A donor in a parabolic dot and a magnetic field

The confinement has ω_x = 2, ω_y = 2 and ω_z = 2, and B = 0.25 lies along z. In effective atomic units and without spin, H = ½(p + A)² + 2x² + 2y² + 2z² − 1/r, with A = (−0.125y, 0.125x, 0). Enclose E, the lowest level with L_z = m = −2 and even parity under z → −z, in the 3D continuum.

Bounds, including intermediate ones, are rounded outwards (lower ones down, upper ones up). Gaps and percentages come from the printed numbers.

In this sector H = H₀ − 1/r with H₀ = ½p² + (257/128)ρ² + 2z² − 0.25, where ρ² = x² + y². Its transverse frequency is 2.004. Its spectrum in the sector starts at E₀ = 3·2.004 + 0.5·2 − 0.25 ≈ 6.762.

Dropping the harmonic terms leaves the Coulomb level n = 3, so E ≥ −1/18 − 0.25. By the diamagnetic inequality, 0.17(p + A)² − 1/r ≥ −0.5/0.34. The rest of H is at least 5.5281, so E ≥ 4.0575. The tangent (257/128)ρ² ≥ 3.9268 − 1.92/ρ² turns |m| = 2 into 0.4 and n into 1.4, so dropping the well in z, E ≥ 3.4216. Giving 0.06p² to the attraction puts its level n = 3 at −(1/18)/0.12. Then H₀ − 0.06p² starts at 7.0117·√0.88 − 0.25 ≥ 6.3275. Together, E ≥ 5.8645. From above, the trial function r² e^(−λr) with nℓ = 3d has ⟨H⟩ = 0.5λ² − (1/3)λ − 0.25 + (899/32)/λ², and λ = 2.8 gives E ≤ 6.3201.

To prove E ≥ ε, show that H − ε has no negative eigenvalue. For a share t of the kinetic energy, write H − ε = [t(p² + λ²)/2 − 1/r] + W. The bracket is diagonal in the Sturmians, which are Coulomb functions with the common exponent λ and ⟨1/r⟩ = 1. Its entries are tλn − 1, with n = radial nodes + ℓ + 1, so only the first few are negative. If W ≥ 0, then W ≥ WP(PWP)⁻¹PW for any projector P (Aronszajn), and with P on a few Sturmians that leaves a finite matrix. For one function φ, with w = ⟨s, Wφ⟩ on each Sturmian s, the determinant changes sign, so that one negative eigenvalue is lifted, if ⟨φ, Wφ⟩ + Σw²/(tλn − 1) < 0. Sturmians left out of a table have w = 0.

Take t = 0.0898, λ = 3.5 and ε = 5.8894. Then H₀ − 0.0449p² starts at 7.011707·√0.9102 − 0.25 ≥ 6.43947. That is at least ε + tλ²/2 = 6.439425, so W ≥ 0. For the single Sturmian φ with nℓ = 3d,
  Wφ = [9.5571/r − 12.2644 + (257/128)ρ² + 2z²]φ.
The table has each operator's element between s and φ at λ = 1. By scaling, w is their sum with the weights −12.2644/3.5 ≈ −3.5041143, 2.0078125/3.5³ ≈ 0.046829446 and 2/3.5³ ≈ 0.046647230, plus 9.5571 for s = φ.
s (nℓ) | overlap | ρ² | z² | w | tλn − 1 | w²/(tλn − 1)
3d | 3 | 36 | 6 | 1.0105 | −0.0571 | −17.883
4d | −√6/2 | −18√6 | −3√6 | 1.8841 | 0.2572 | 13.802
5d | 0 | 36√21/7 | 6√21/7 | 1.2869 | 0.5715 | 2.8978
5g | 0 | −30√7/7 | 30√7/7 | −0.0020661 | 0.5715 | 7.47e-6
6d | 0 | −9√14/7 | −3√14/14 | −0.26268 | 0.8858 | 0.077897
6g | 0 | 3√70/7 | −3√70/7 | 6.5337e-4 | 0.8858 | 4.82e-7
The last column and ⟨φ, Wφ⟩ = 1.0105 add up to −0.095 < 0. That lifts the bracket's only negative entry, so E ≥ 5.8894.

Now P takes all Sturmians with n ≤ N. The upper bound is Rayleigh–Ritz's in the same shells, with its own λ, and both are checked in interval arithmetic.
N | functions | λ | t | lower | upper | gap/binding | seconds, given λ
3 | 1 | 3.5 | 0.0898 | 5.889 | 6.33 | 0.51 | 0.01
4 | 2 | 4.5 | 0.0636 | 5.891 | 6.02 | 0.15 | 0.01
5 | 4 | 5 | 0.05415 | 5.8923 | 5.933 | 0.047 | 0.01
7 | 9 | 4 | 0.07496 | 5.89410 | 5.8985 | 0.0051 | 0.02
9 | 16 | 5 | 0.05404 | 5.894119 | 5.89430 | 2.1e-4 | 0.02
12 | 30 | 8 | 0.02442 | 5.894125 | 5.8941728 | 5.5e-5 | 0.02
16 | 56 | 6 | 0.04 | 5.89416790 | 5.89416836 | 5.3e-7 | 0.01
With E₀ ≈ 6.761707328, the binding energy obeys 0.86753896 ≤ E₀ − E ≤ 0.86753943, and relative gaps use its lower end. The earlier lower bounds fall short of the best upper one by 715% (free atom), 212% (diamagnetic inequality), 285% (tangent), 3.4% (shared kinetic energy) and 0.55% (one-function projection). For a host like ZnO (mass 0.27, permittivity 8) the energy unit is 115 meV, so this level lies about 99.8 meV below E₀ at 66.9 T.

Keeping only the lowest angular momenta, at N = 12 and the same λ, with t searched afresh:
max ℓ | its weight in ψ at N = 16 (uncertified) | lower | upper
2 | 0.99999967 | 5.873 | 5.8942
4 | 3.3e-7 | 5.894125 | 5.8941728
6 | <1e-12 | 5.894125 | 5.8941728
8 | <1e-12 | 5.894125 | 5.8941728

The best Ritz function's moments (uncertified), with the first trial's in brackets, are ⟨1/r⟩ ≈ 0.884 (0.933), ⟨ρ²⟩ ≈ 1.41 (1.53) and ⟨z²⟩ ≈ 0.235 (0.255).

Varying a factor on the confining frequencies:
factor | E₀ | binding at least | at most
0.3 | 1.889 | 0.48659 | 0.48660
0.7 | 4.667 | 0.72912 | 0.72916
1 | 6.762 | 0.86753 | 0.86754
1.4 | 9.558 | 1.02310 | 1.02313

The sector's lowest level of H + gρ² is concave in g, and its slope is the mean ⟨ρ²⟩. So the chords between lower bounds at ±g and E ≤ 5.89416836 enclose that mean.
g | lower at g | lower at −g | mean ≥ | ≤
0.6 | 6.68498612 | 4.97914930 | 1.31 | 1.53
0.06 | 5.97794695 | 5.80918053 | 1.396 | 1.417
0.006 | 5.90259931 | 5.88572442 | 1.4051 | 1.4074
The magnetic moment is −dE/dB = 1 − 0.0625⟨ρ²⟩, so it lies between 0.91203 and 0.91219.